Bounds on the spin states of a linear bridge between formally t₂g² and t₂g⁵ ions

The cluster has eight orbitals and 11 electrons, with model parameters in eV:
- ion A: orbitals xz, yz and xy at ε = 0.8, with xz and yz raised by 0.3; U = 4, J = 0.8
- ligand L: orbitals x and y at ε = −8; U = 4, J = 0.8
- ion B: orbitals xz, yz and xy at ε = −8.5, with xz and yz raised by 0.3; U = 4, J = 0.8
Each atom has Σ εᵢnᵢ + U Σ nᵢ↑nᵢ↓, plus Kanamori's (U − 5J/2)nᵢnⱼ − 2J Sᵢ·Sⱼ + J(c†ᵢ↑c†ᵢ↓cⱼ↓cⱼ↑ + h.c.) for each pair of its orbitals. The hopping −t Σσ (c†ᵢσ cⱼσ + h.c.) has t = 0.4 for A(xz)–L(x), A(yz)–L(y), B(xz)–L(x) and B(yz)–L(y).

E(S) is this finite model's lowest energy with total spin S, measured from −30.1 eV, the rounded minimum without hopping. Which spin is lowest, and how much of the Hilbert space does a proof need?

Bounds are rounded outwards (lower ones down, upper ones up, after a tiny safety margin that can shift even round values). Unless stated otherwise, differences and percentages come from the printed numbers, and those marked ≤ are rounded up.

Write n(s) for an atom with n electrons and spin s. The atomic multiplets used below are
- A: 1(1/2) at 0.8; 2(1) at 3.5; 2(0) at 5.1; 3(3/2) at 7.8; 3(1/2) at 10.2 and 11.8
- L: 2(1) at −14.4; 2(0) at −12.8; 3(1/2) at −16; 4(0) at −16
- B: 4(1) at −19.8; 4(0) at −18.2; 5(1/2) at −17.6; 6(0) at −13.8

Sort the states of spin S into classes by the multiplet on each atom. If a state's parts have lengths xₖ, then ⟨H⟩ ≥ Σ fₖxₖ² − 2Σ τₖₗxₖxₗ, where fₖ is class k's atomic energy and τₖₗ, for l < k, is the norm of the hopping between two classes. So this comparison matrix's lowest eigenvalue bounds E(S) from below. H also conserves the parity of the electron count in each of {A(xz), L(x), B(xz)}, {A(yz), L(y), B(yz)}, A(xy) and B(xy), so each parity sector can have its own matrix, and E(S) is at least the least of their bounds. Numerically a lowest state lies in (even, even, odd, even) for S = 1/2 and 3/2. There the matrix has 58 classes for S = 1/2 and 29 classes for S = 3/2, of which the table lists the main ones.

class | A L B | f | τ to earlier rows, S = 1/2 | τ to earlier rows, S = 3/2 | x² at the bound, S = 1/2 | true weight
1 | 2(1) 4(0) 5(1/2) | 0 | – | – | 0.962 | 0.965
2 | 1(1/2) 4(0) 6(0) | 1.1 | – | no such state | 0.005 | 0.004
3 | 2(0) 4(0) 5(1/2) | 1.6 | – | no such state | 0.001 | <10⁻⁵
4 | 3(3/2) 4(0) 4(1) | 2.1 | – | – | 0.0008 | 0.0008
5 | 3(3/2) 4(0) 4(0) | 3.7 | no such state | – | – | –
6 | 2(1) 3(1/2) 6(0) | 3.8 | 0.400 to 1, 0.693 to 2 | 0.400 to 1 | 0.013 | 0.013
7 | 3(3/2) 3(1/2) 5(1/2) | 4.3 | 0.462 to 1, 0.566 to 4 | 0.462 to 1, 0.566 to 4, 0.566 to 5 | 0.012 | 0.012
8 | 3(1/2) 4(0) 4(1) | 4.5 | – | – | 0.00008 | <10⁻⁵
9 | 2(0) 3(1/2) 6(0) | 5.4 | 0.400 to 2, 0.400 to 3 | no such state | 0.00008 | 0.00003
10 | 3(1/2) 3(1/2) 5(1/2) | 6.7 | 0.432 to 1, 0.632 to 3, 0.566 to 8 | 0.432 to 1, 0.566 to 8 | 0.005 | 0.004
11 | 3(1/2) 3(1/2) 5(1/2) | 8.3 | 0.283 to 1, 0.283 to 3 | 0.283 to 1 | 0.001 | 0.001
12 | 3(3/2) 2(1) 6(0) | 9.7 | 0.653 to 6, 0.566 to 7 | 0.516 to 6, 0.566 to 7 | 0.0002 | 0.0002
13 | 3(3/2) 2(0) 6(0) | 11.3 | no such state | 0.400 to 6, 0.566 to 7 | – | –
14 | 3(1/2) 2(0) 6(0) | 13.7 | 0.490 to 6, 0.346 to 9, 0.566 to 10 | no such state | 0.00005 | 0.00004
the rest | … | … | … | … | 0.0002 | 0.00008

With their entries unrounded, the whole matrices' lowest eigenvalues are at least −0.1393 and −0.1326. Next, keep all states below a cut in f. Alone they give an upper bound. Keeping their coupling to the rest, whose own block is replaced by floors from its comparison matrix, gives a lower bound. For S = 1/2 the cuts keep 9, 30, 70, 223 and 471 of 1008 states. The last row is a verified diagonalization, and the others took 7.1 s in all.

method | E(1/2) | E(3/2)
classes by charge alone | ≥ −0.1997 | ≥ −0.1553
classes by multiplet | ≥ −0.1395 | ≥ −0.1346
classes by multiplet and parity | ≥ −0.1393 | ≥ −0.1326
cut at 1 eV | [−0.140, 0.001] | [−0.133, 0.001]
cut at 3 eV | [−0.140, 0.001] | [−0.133, 0.001]
cut at 6 eV | [−0.1392, −0.0961] | [−0.1323, −0.0907]
cut at 10 eV | [−0.1360, −0.1338] | [−0.1289, −0.1278]
cut at 16 eV | [−0.1353, −0.1346] | [−0.1286, −0.1281]
all states | [−0.13524, −0.13523] | [−0.12856, −0.12855]

For S = 1/2 the multiplet bound in the sector shown misses the last row's upper end by 0.00407 eV, or 3.0% of |E(1/2)|, which measures the gain from hopping. Making the true state's couplings between classes all negative accounts for 2% of the unrounded slack; that part is interference around loops of classes. The ground state is a doublet, as the same diagonalization puts the spins not shown at or above 1.929 eV, and the quartet is 6.67 to 6.69 meV higher. Given its upper bound, the rows down to classes by multiplet already exclude the other spin shown.

With every hopping scaled, the bound by multiplet and parity and a Lanczos vector give these brackets.

factor | E(1/2) | E(3/2) | width/|E(1/2)|
0.25 | [−0.00812, −0.00810] | [−0.00809, −0.00807] | ≤0.25%
0.5 | [−0.03293, −0.03268] | [−0.03252, −0.03226] | 0.76%
1.5 | [−0.342, −0.319] | [−0.308, −0.287] | 7.2%
2 | [−0.670, −0.598] | [−0.568, −0.506] | 12%